The curvature of the energy in N for hard-core bosons on a graph of five sites and six bonds

The bonds ⟨ij⟩ are 1–2, 1–3, 2–3, 2–4, 3–4, 3–5. N bosons, at most one to a site, have H = Σ [V nᵢnⱼ − t(bᵢ†bⱼ + bⱼ†bᵢ)]. With E(N) the lowest eigenvalue, is G = E(N + 1) + E(N − 1) − 2E(N) positive?
  (a) N = 2; t = 1; V = 8
  (b) N = 2; t = 3; V = 2

Bounds are rounded outwards (lower ones down, upper ones up). Percentages come from the rounded numbers as printed.

(a) Take N = 1. No off-diagonal element is positive, so by Perron–Frobenius some ground state is nonnegative and has every symmetry. Up to the site permutation (1 4), the amplitudes (with their weights) are ψ₁ on 10000 (2), ψ₂ on 01000 (1), ψ₃ on 00100 (1), ψ₄ on 00001 (1). The weight w counts the configurations that share an amplitude. H is symmetric for the squared norm Σ wψ², and ⟨H⟩ = Σ wψ(Hψ)/Σ wψ². On the amplitudes, H acts as
  (Hψ)₁ = −ψ₂ − ψ₃
  (Hψ)₂ = −2ψ₁ − ψ₃
  (Hψ)₃ = −2ψ₁ − ψ₂ − ψ₄
  (Hψ)₄ = −ψ₃
For any positive ψ, the lowest level is a weighted average of the entry-by-entry ratios Hψ/ψ, as the overlap of ψ with that nonnegative ground state shows. So the least ratio is a lower bound (Barta), while ⟨H⟩ is an upper bound. ψ = (26, 33, 37, 14) gives Hψ = (−70, −89, −99, −37), with ratios of about −2.69, −2.70, −2.68, −2.64. The least gives E(1) ≥ −89/33 ≥ −2.6970, and ⟨H⟩ = (−3640 − 2937 − 3663 − 518)/(1352 + 1089 + 1369 + 196) = −5379/2003 ≤ −2.6854.

Take N = 2. The amplitudes (with their weights) are ψ₁ on 11000 (2), ψ₂ on 10100 (2), ψ₃ on 10010 (1), ψ₄ on 10001 (2), ψ₅ on 01100 (1), ψ₆ on 01001 (1), ψ₇ on 00101 (1). Now
  (Hψ)₁ = 8ψ₁ − ψ₂ − ψ₃ − ψ₅
  (Hψ)₂ = −ψ₁ + 8ψ₂ − ψ₃ − ψ₄ − ψ₅
  (Hψ)₃ = −2ψ₁ − 2ψ₂
  (Hψ)₄ = −ψ₂ − ψ₆ − ψ₇
  (Hψ)₅ = −2ψ₁ − 2ψ₂ + 8ψ₅ − ψ₆
  (Hψ)₆ = −2ψ₄ − ψ₅ − ψ₇
  (Hψ)₇ = −2ψ₄ − ψ₆ + 8ψ₇
ψ = (2, 4, 7, 25, 5, 34, 9) gives Hψ = (0, −7, −12, −47, −6, −64, −12), with ratios of about 0, −1.75, −1.71, −1.88, −1.2, −1.88, −1.33. The least gives E(2) ≥ −32/17 ≥ −1.8824, and ⟨H⟩ = (−56 − 84 − 2350 − 30 − 2176 − 108)/(8 + 32 + 49 + 1250 + 25 + 1156 + 81) = −4804/2601 ≤ −1.8469.

Take N = 3. The amplitudes (with their weights) are ψ₁ on 11100 (2), ψ₂ on 11010 (1), ψ₃ on 11001 (2), ψ₄ on 10110 (1), ψ₅ on 10101 (2), ψ₆ on 10011 (1), ψ₇ on 01101 (1). Now
  (Hψ)₁ = 24ψ₁ − ψ₂ − ψ₃ − ψ₄
  (Hψ)₂ = −2ψ₁ + 16ψ₂ − ψ₄
  (Hψ)₃ = −ψ₁ + 8ψ₃ − ψ₅ − ψ₆ − ψ₇
  (Hψ)₄ = −2ψ₁ − ψ₂ + 16ψ₄ − ψ₆
  (Hψ)₅ = −ψ₃ + 16ψ₅ − ψ₆ − ψ₇
  (Hψ)₆ = −2ψ₃ − ψ₄ − 2ψ₅
  (Hψ)₇ = −2ψ₃ − 2ψ₅ + 16ψ₇
ψ = (1, 1, 4, 2, 2, 28, 1) gives Hψ = (17, 12, 0, 1, −1, −14, 4), with ratios 17, 12, 0, 0.5, −0.5, −0.5, 4. The least gives E(3) ≥ −1/2 = −0.5, and ⟨H⟩ = (34 + 12 + 2 − 4 − 392 + 4)/(2 + 1 + 32 + 4 + 8 + 784 + 1) = −43/104 ≤ −0.4134.

Hence G ≥ −0.5 − 2.697 − 2·(−1.8469) = 0.4968 and G ≤ −0.4134 − 2.6854 − 2·(−1.8824) = 0.666, a range of 31% of the uncertified numerical value 0.553. So G > 0, and at any chemical potential μ strictly between 0.8501 and 1.3469, E − μN is lower at N = 2 than at 1 or 3.

(b) Take N = 1. Up to the site permutation (1 4), the amplitudes (with their weights) are ψ₁ on 10000 (2), ψ₂ on 01000 (1), ψ₃ on 00100 (1), ψ₄ on 00001 (1). Now
  (Hψ)₁ = −3ψ₂ − 3ψ₃
  (Hψ)₂ = −6ψ₁ − 3ψ₃
  (Hψ)₃ = −6ψ₁ − 3ψ₂ − 3ψ₄
  (Hψ)₄ = −3ψ₃
ψ = (26, 33, 37, 14) gives Hψ = (−210, −267, −297, −111), with ratios of about −8.08, −8.09, −8.03, −7.93. The least gives E(1) ≥ −89/11 ≥ −8.0910, and ⟨H⟩ = (−10920 − 8811 − 10989 − 1554)/(1352 + 1089 + 1369 + 196) ≤ −8.0564.

Take N = 2. The amplitudes (with their weights) are ψ₁ on 11000 (2), ψ₂ on 10100 (2), ψ₃ on 10010 (1), ψ₄ on 10001 (2), ψ₅ on 01100 (1), ψ₆ on 01001 (1), ψ₇ on 00101 (1). Now
  (Hψ)₁ = 2ψ₁ − 3ψ₂ − 3ψ₃ − 3ψ₅
  (Hψ)₂ = −3ψ₁ + 2ψ₂ − 3ψ₃ − 3ψ₄ − 3ψ₅
  (Hψ)₃ = −6ψ₁ − 6ψ₂
  (Hψ)₄ = −3ψ₂ − 3ψ₆ − 3ψ₇
  (Hψ)₅ = −6ψ₁ − 6ψ₂ + 2ψ₅ − 3ψ₆
  (Hψ)₆ = −6ψ₄ − 3ψ₅ − 3ψ₇
  (Hψ)₇ = −6ψ₄ − 3ψ₆ + 2ψ₇
ψ = (18, 22, 24, 19, 26, 24, 16) gives Hψ = (−180, −217, −240, −186, −260, −240, −154), with ratios of about −10, −9.86, −10, −9.79, −10, −10, −9.625. The least gives E(2) ≥ −10, and ⟨H⟩ = (−6480 − 9548 − 5760 − 7068 − 6760 − 5760 − 2464)/(648 + 968 + 576 + 722 + 676 + 576 + 256) ≤ −9.9140.

Take N = 3. The amplitudes (with their weights) are ψ₁ on 11100 (2), ψ₂ on 11010 (1), ψ₃ on 11001 (2), ψ₄ on 10110 (1), ψ₅ on 10101 (2), ψ₆ on 10011 (1), ψ₇ on 01101 (1). Now
  (Hψ)₁ = 6ψ₁ − 3ψ₂ − 3ψ₃ − 3ψ₄
  (Hψ)₂ = −6ψ₁ + 4ψ₂ − 3ψ₄
  (Hψ)₃ = −3ψ₁ + 2ψ₃ − 3ψ₅ − 3ψ₆ − 3ψ₇
  (Hψ)₄ = −6ψ₁ − 3ψ₂ + 4ψ₄ − 3ψ₆
  (Hψ)₅ = −3ψ₃ + 4ψ₅ − 3ψ₆ − 3ψ₇
  (Hψ)₆ = −6ψ₃ − 3ψ₄ − 6ψ₅
  (Hψ)₇ = −6ψ₃ − 6ψ₅ + 4ψ₇
ψ = (9, 8, 21, 14, 17, 31, 18) gives Hψ = (−75, −64, −183, −115, −142, −270, −156), with ratios of about −8.33, −8, −8.71, −8.21, −8.35, −8.71, −8.67. The least gives E(3) ≥ −61/7 ≥ −8.7143, and ⟨H⟩ = (−1350 − 512 − 7686 − 1610 − 4828 − 8370 − 2808)/(162 + 64 + 882 + 196 + 578 + 961 + 324) ≤ −8.5772.

Hence G ≥ −8.7143 − 8.091 − 2·(−9.914) = 3.0227 and G ≤ −8.5772 − 8.0564 − 2·(−10) = 3.3664, a range of 11% of the numerical value 3.194. So G > 0, and at any chemical potential μ strictly between −1.823 and 1.1997, E − μN is lower at N = 2 than at 1 or 3.